Boundary terms in a cluster bound for the spinless t–V model on the diamond chain at n = 1/3

Spinless fermions move on an infinite one-dimensional lattice with sites A, B and C in each cell. Each cell's bonds, with the far end's cell offset in brackets, are A–B, A–C, B–A(1), C–A(1). Coordination numbers are 4 for A, and 2 for B and C.

  H = Σ_bonds [−t T_ij + V n_i n_j],

with T_ij = c†_i c_j + h.c. and n_i = c†_i c_i. Here t = 1 and V = 1. There are n = 1/3 fermions per site, or 1 per cell, and e is the ground-state energy per site.

Take the cluster A0 B0 C0 A1 B1 C1 A2 B2 C2, with sites numbered 1 to 9 in that order. Sites are named by position, so B1 is site B of cell 1. Which equalities between the means of equivalent operators raise its lower bound on e most, starting from equal weights?

Bounds are rounded outwards (lower ones down, upper ones up). Gaps and percentages come from the printed numbers.

Averaging a ground state over the lattice's symmetries keeps its energy and gives equivalent terms equal means. The equivalent sites are B ~ C. So if a cluster operator h has the same total coefficient, for each type of term, as one cell of H − μ Σ n_i, then 3e − μ = ⟨h⟩, which is at least the lowest level λ of h over all sectors of particle number. Each bound has its own best μ, and a cluster's means refer to a mixture of the lowest states of h with the right density. The cluster has the bonds 12 13 24 34 45 46 57 67 78 79. Equal weights give
  h = −0.4(T_12 + T_13 + T_24 + T_34 + T_45 + T_46 + T_57 + T_67 + T_78 + T_79) + 0.4(n_1 n_2 + n_1 n_3 + n_2 n_4 + n_3 n_4 + n_4 n_5 + n_4 n_6 + n_5 n_7 + n_6 n_7 + n_7 n_8 + n_7 n_9) − μ[(1/3)(n_1 + n_2 + n_3 + n_4 + n_5 + n_6 + n_7 + n_8 + n_9)],
and e ≥ −0.5892 at μ ≈ 0.00. The largest sector has 126 states. Some of the means that should agree are (uncertified)
  T_12 0.624, T_24 0.304, T_45 0.578, T_57 0.304, T_78 0.624;
  n_1 n_2 0.026, n_2 n_4 0.073, n_4 n_5 0.029, n_5 n_7 0.073, n_7 n_8 0.026;
  n_1 0.580, n_4 0.485, n_7 0.435;
  n_2 0.218, n_5 0.243, n_8 0.290.

Upper bounds come from trial states. Uncorrelated sites, filled at random, have energy 4/27. A Hartree–Fock state with about equal densities on equivalent sites gives e ≤ −0.5011. Matrix-product states of bond dimension 16 and 40 give e ≤ −0.5066 and −0.5067. A gap is the distance from a lower bound to −0.5067, relative to the energy 4/27 + 0.5067 ≈ 0.6548 gained over the uncorrelated sites.

If operators F and G are equivalent in the lattice, a multiple of F − G may be added to h, and the best one forces ⟨F⟩ = ⟨G⟩. Below, operators are averaged over the permutations generated by (8 9), (5 6) and (2 3). For the five types of operator whose means disagree most, among simple ones on up to three orbitals, imposing just the most violated relation gives
  T_78 − T_57, with mean 0.320: e ≥ −0.5688;
  T_27 − T_15, with mean 0.205: e ≥ −0.5794;
  n_1 T_45 − n_7 T_24, with mean 0.201: e ≥ −0.5735;
  n_4 T_12 − n_4 T_57, with mean 0.169: e ≥ −0.5703;
  n_1 − n_7, with mean 0.145: e ≥ −0.5850.
Each step below makes such trials and keeps the best, reoptimizing all coefficients. An arrow is a translation, and ~ another symmetry.
step | F | G | their sites | ⟨F⟩, ⟨G⟩ before | both after | lower bound | its rise as a share of the starting gap
1 | T_78 | T_57 | A2 B2 ~ B1 A2 | 0.624, 0.304 | 0.480 | −0.5688 | 25%
2 | T_27 | T_48 | B0 A2 ~ A1 B2 | −0.074, −0.361 | −0.154 | −0.5550 | 17%
3 | T_12 | T_24 | A0 B0 ~ B0 A1 | 0.576, 0.367 | 0.476 | −0.5477 | 8.8%
4 | T_27 | T_15 | B0 A2 ~ A0 B1 | −0.180, −0.255 | −0.209 | −0.5457 | 2.4%
5 | n_8 | n_2 | B2 → B0 | 0.305, 0.230 | 0.263 | −0.5451 | 0.7%
6 | n_1 T_56 | n_7 T_23 | A0 B1 C1 ~ A2 B0 C0 | 0.217, 0.157 | 0.189 | −0.5441 | 1.2%
7 | n_2 | n_5 | B0 → B1 | 0.267, 0.243 | 0.254 | −0.5437 | 0.5%
8 | T_12 | T_45 | A0 B0 → A1 B1 | 0.467, 0.446 | 0.465 | −0.5429 | 1.0%
9 | n_1 n_4 | n_4 n_7 | A0 A1 → A1 A2 | 0.293, 0.258 | 0.259 | −0.5422 | 0.8%

Steps 2, 4, 6 and 9 bring in operators that h did not contain. Rounded to three decimals, the final certificate, at μ = 0.565, adds to h
  0.364(T_78 − T_57) + 0.091(T_27 − T_48) + 0.105(T_12 − T_24) + 0.032(T_27 − T_15) + 0.19(n_8 − n_2) + 0.074(n_1 T_56 − n_7 T_23) + 0.152(n_2 − n_5) + 0.394(T_12 − T_45) + 0.126(n_1 n_4 − n_4 n_7).
With 0, 1, 2, … fermions the lowest levels are about 0.00, −1.50, −2.192, −2.191, −2.185, −2.185, −2.191, −1.58, −0.01, 2.30. The proved minimum gives e ≥ [−2.1917 + 0.565]/3 ≥ −0.5423. A separate certificate, not shown, has less rounded coefficients, and its own minimum over all particle numbers gives −0.5422.

Optimizing the weights of H's terms imposes 12 relations and gives −0.5418. Whole families add to that:
family | more relations | lower bound | share of that gap closed
+ n_k T_ij | 69 | −0.5415 | 0.9%
+ n_k n_i n_j | 23 | −0.5415 | 0.9%
+ T_ij | 7 | −0.5417 | 0.3%
+ the families on up to two orbitals together | 14 | −0.5416 | 0.6%
+ the families on up to three orbitals together | 106 | −0.5415 | 0.9%
The single families' largest mismatches at the optimized weights are n_5 T_89 0.139 against n_2 T_56 0.124; n_2 n_3 n_5 0.012 against n_5 n_8 n_9 0.007; T_89 0.496 against T_23 0.476.
The family n_i n_j, with seven relations, gains next to nothing alone and has no row. The last row took 2 s from a warm start, and the nine chosen relations reach 99% of its gain over their starting point.

The gap 0.0348 of the best bound splits among the terms of H by the difference of their uncertified means:
term | coefficient per site | mean in the bound | in the best trial state | part of the gap
T_ij | −4/3 | 0.46714 | 0.44585 | 0.0284
n_i n_j | 4/3 | 0.06105 | 0.06581 | 0.0063
These approximate parts add up to 0.0347.

Result: −0.5415 ≤ e ≤ −0.5067, a gap of 5.3%. The lower bound comes from adding the family n_k T_ij, by a separate certificate that is not shown.